O(4) quantum rotors on the four-dimensional hypercubic lattice

Each site of the infinite four-dimensional hypercubic lattice has a unit vector n with 4 components, whose squared angular momentum L² has levels l(l + 2). A site has 8 neighbours.
H = ½ Σ L_i² − ½ Σ_⟨ij⟩ n_i·n_j.
Bound the ground-state energy per site, e.

Bounds are rounded outwards (lower ones down, upper ones up). Gaps come from the printed bounds.

Write the coupling as −2n·γn, where the matrix γ has 1/8 on bonds. Then −1 ≤ γ ≤ 1, and dropping L² gives e ≥ −2. Next give each bond the share |γ_ij| of its ends' kinetic energy. Its ground state is rotation invariant, and there it is |γ_ij| times the pendulum L² − 4 cos θ, with cos θ = n_i·n_j, which is tridiagonal on the zonal harmonics C_l, since cos θ C_l = ((l + 2)C_(l+1) + l C_(l−1))/(2l + 2). Its off-diagonal entries are negative, so putting any positive numbers in place of the C_l bounds it by the least ratio of a row's value to its C_l. Successive ratios C_l/C_(l−1) = 0.275, 0.152, 0.111, 1, 1, … give at least −1.1. The shares add up to ½ per site, so e ≥ −0.550.

Completing a square gives L_i² ≥ div F_i − F_i² for any tangent field F_i. For a matrix B = b(γ), let F_i be the part of (Bn)_i tangent to the sphere, and s = n_i·(Bn)_i. Then L_i² ≥ 3(B_ii − s) + s² − (Bn)_i², and s² − 3s ≥ −9/4. What is left of H is a quadratic form in unit vectors, which its extreme eigenvalue bounds, so
e ≥ (3/2) tr b − 9/8 − ½ max(b² + 4γ),
with the trace taken per site and the maximum over −1 ≤ γ ≤ 1. Closed walks give tr γ² = 8/8² = 1/8, tr γ⁴ = 168/8⁴ and tr γ⁶ = 5120/8⁶, while tr γ = tr γ³ = tr γ⁵ = 0.
b = 2 − γ has tr b = 2 and b² + 4γ = 4 + γ² ≤ 5, so e ≥ −0.625.
b = 2.04 − 1.06γ − 0.55γ² has tr b = 1.97125 and b² + 4γ = 4.1616 − 0.3248γ − 1.1204γ² + 1.166γ³ + 0.3025γ⁴ ≤ 4.185, so e ≥ −0.261.
b = 2.022 − 0.989γ − 0.451γ² − 0.284γ³ has tr b ≈ 1.96563 and b² + 4γ = 4.088484 + 0.000484γ − 0.845723γ² − 0.256418γ³ + 0.765153γ⁴ + 0.256168γ⁵ + 0.080656γ⁶ ≤ 4.0889, so e ≥ −0.222.
The spherical model's b = √(4 − 4γ) has tr b ≥ 1.9638 by Gauss quadrature, so e ≥ −0.180, which is the spin-wave energy less 9/8.

From above, independent rotors with |ψ|² = exp(κ cos θ) have ⟨cos θ⟩ = m(κ) = I₂(κ)/I₁(κ) and energy (3/8)κm − 2m². At κ = 2, m = 0.4331 and e ≤ −0.050. Let h = 4γn. The Jastrow state |ψ|² = exp(½β Σ n·h) has, by parts, the energy ((3/8)β − ½)⟨n·h⟩. Take β = 0.55. Given the neighbours, n·h has the mean |h|m(β|h|). As m(x)/x falls, |h| ≤ 4, and ⟨h²⟩ ≥ 2 by Griffiths' inequality, ⟨n·h⟩ ≥ ½m(2.2) ≥ 0.2322, and e ≤ −0.068. Let |ψ|² be the distribution of the directions of Gaussian vectors, each component with covariance R = (4 + 0.12 − 4γ)^(−1/2), plus 0.011 in every entry. Their correlation ρ ≥ 0.09548 across bonds gives ⟨n_i·n_j⟩ = (9π/32)ρ ₂F₁(½, ½; 3; ρ²) ≥ 0.08442. The kinetic energy is ⅛ of the Fisher information under rotations, which forgetting the lengths can't raise. So it is at most (3/2)(R_ii (R⁻¹)_ii − 1) ≤ 0.1036, and e ≤ 0.1036 − 2 × 0.08442 ≤ −0.065.

The table collects the lower bounds, by the degree of b. Gaps to −0.068 are relative to the best trial state's |e|, 0.068.
method | e ≥ | gap | seconds
single bonds | −0.550 | 709% | –
degree 1 | −0.625 | 819% | 0.006
degree 2 | −0.261 | 284% | 0.009
degree 3 | −0.222 | 226% | 0.009
degree 5 | −0.188 | 176% | 0.02
degree 8 | −0.181 | 166% | 0.06
square root | −0.180 | 165% | 0.1
So −0.180 ≤ e ≤ −0.068. Second-order perturbation theory gives −(4 × 1/4)/12 ≈ −0.083, which isn't excluded. Spin waves give −2 + 3/2 × 1.964 ≈ 0.95, above a trial state.
The structure factor S(k) averages to n² = 1 over the zone. For k ≠ 0, reflection positivity caps each component's susceptibility at 1/ε, with ε = 4(1 − γ(k)), and its double commutator with H is 3/4. So S(k) ≤ ½√(12/ε), whose average is at most ½√12 × 0.535. The rest, at least 0.073, must sit at k = 0, which proves long-range order.

With N components, the coupling scaled as N(N − 1), and the better lower bound's gap relative to the size of the upper bound:
N | factor | e ≥ (bonds) | e ≥ (square root) | e ≤ | state | gap
2 | 1/6 | −0.0958 | −0.0575 | −0.0117 | Jastrow | 391%
3 | 1/2 | −0.279 | −0.112 | −0.034 | Jastrow | 229%
5 | 5/3 | −0.907 | −0.263 | −0.116 | Gaussian | 127%
9 | 6 | −3.207 | −0.759 | −0.475 | Gaussian | 60%
16 | 20 | −10.56 | −2.26 | −1.70 | Gaussian | 33%
32 | 248/3 | −43.36 | −8.70 | −7.39 | Gaussian | 18%